A sum of squares for two coupled anharmonic coordinates

(a) A particle in two dimensions has H = −∇² + V with V = x²y²/2 + y⁴ + x²/4 (ħ²/2m = 1). E₀ is its lowest energy. Enclose E₀ between a sum of squares and a Gaussian.
(b) As in (a), with V = x²y²/2 + 4y⁴ + x²/4.
(c) As in (a), with V = x²y²/2 + 9y⁴ + x²/4.

Bounds are rounded outwards (lower ones down, upper ones up). Gaps and percentages come from the rounded numbers as printed.

(a) For any real vector field W, H = ΣAᵢ†Aᵢ + U with Aᵢ = ∂ᵢ + Wᵢ and U = V + div W − |W|². So E₀ ≥ min U.

W = (x/2, y/2) has div W = 1 and |W|² = x²/4 + y²/4, so
  U = x²y²/2 + y⁴ − y²/4 + 1
    = (y² − 1/8)² + x²y²/2 + 63/64
and E₀ ≥ 63/64 > 0.984.

W = (x/2, y) has div W = 3/2 and |W|² = x²/4 + y², so
  U = x²y²/2 + y⁴ − y² + 3/2
    = (y² − 1/2)² + x²y²/2 + 5/4
and E₀ ≥ 5/4 = 1.25.

Upper bound. Let ψ² be Gaussian with variances (α, β) and mean 0, so that its kinetic energy is 1/(4α) + 1/(4β). Here ⟨V⟩ = αβ/2 + 3β² + α/4. With α = 2/3 and β = 1/3, E₀ ≤ (3/8 + 3/4) + (1/9 + 1/3 + 1/6) = 125/72 < 1.737.

So 1.250 ≤ E₀ ≤ 1.737, a gap of 29% of the zero-point energy. Numerically (uncertified) E₀ ≈ 1.7064. On the same scale the lower bounds 0.984 and 1.250 miss it by 42% and 27%, and the upper by 1.8%.

(b) W = (x/2, y/2) has div W = 1 and |W|² = x²/4 + y²/4, so
  U = x²y²/2 + 4y⁴ − y²/4 + 1
    = 4(y² − 1/32)² + x²y²/2 + 255/256
and E₀ ≥ 255/256 > 0.996.

W = (x/2, 3y/2) has div W = 2 and |W|² = x²/4 + 9y²/4, so
  U = x²y²/2 + 4y⁴ − 9y²/4 + 2
    = 4(y² − 9/32)² + x²y²/2 + 431/256
and E₀ ≥ 431/256 > 1.683.

Upper bound. Here ⟨V⟩ = αβ/2 + 12β² + α/4. With α = 4/5 and β = 1/5, E₀ ≤ (5/16 + 5/4) + (2/25 + 12/25 + 1/5) = 929/400 < 2.323.

So 1.683 ≤ E₀ ≤ 2.323, a gap of 28% of the zero-point energy. Numerically (uncertified) E₀ ≈ 2.2830. On the same scale the lower bounds 0.996 and 1.683 miss it by 56% and 26%, and the upper by 1.8%.

(c) W = (x/2, y/2) has div W = 1 and |W|² = x²/4 + y²/4, so
  U = x²y²/2 + 9y⁴ − y²/4 + 1
    = 9(y² − 1/72)² + x²y²/2 + 575/576
and E₀ ≥ 575/576 > 0.998.

W = (x/2, 2y) has div W = 5/2 and |W|² = x²/4 + 4y², so
  U = x²y²/2 + 9y⁴ − 4y² + 5/2
    = 9(y² − 2/9)² + x²y²/2 + 37/18
and E₀ ≥ 37/18 > 2.055.

Upper bound. Here ⟨V⟩ = αβ/2 + 27β² + α/4. With α = 1 and β = 1/6, E₀ ≤ (1/4 + 3/2) + (1/12 + 3/4 + 1/4) = 17/6 < 2.834.

So 2.055 ≤ E₀ ≤ 2.834, a gap of 28% of the zero-point energy. Numerically (uncertified) E₀ ≈ 2.7844. On the same scale the lower bounds 0.998 and 2.055 miss it by 64% and 26%, and the upper by 1.8%.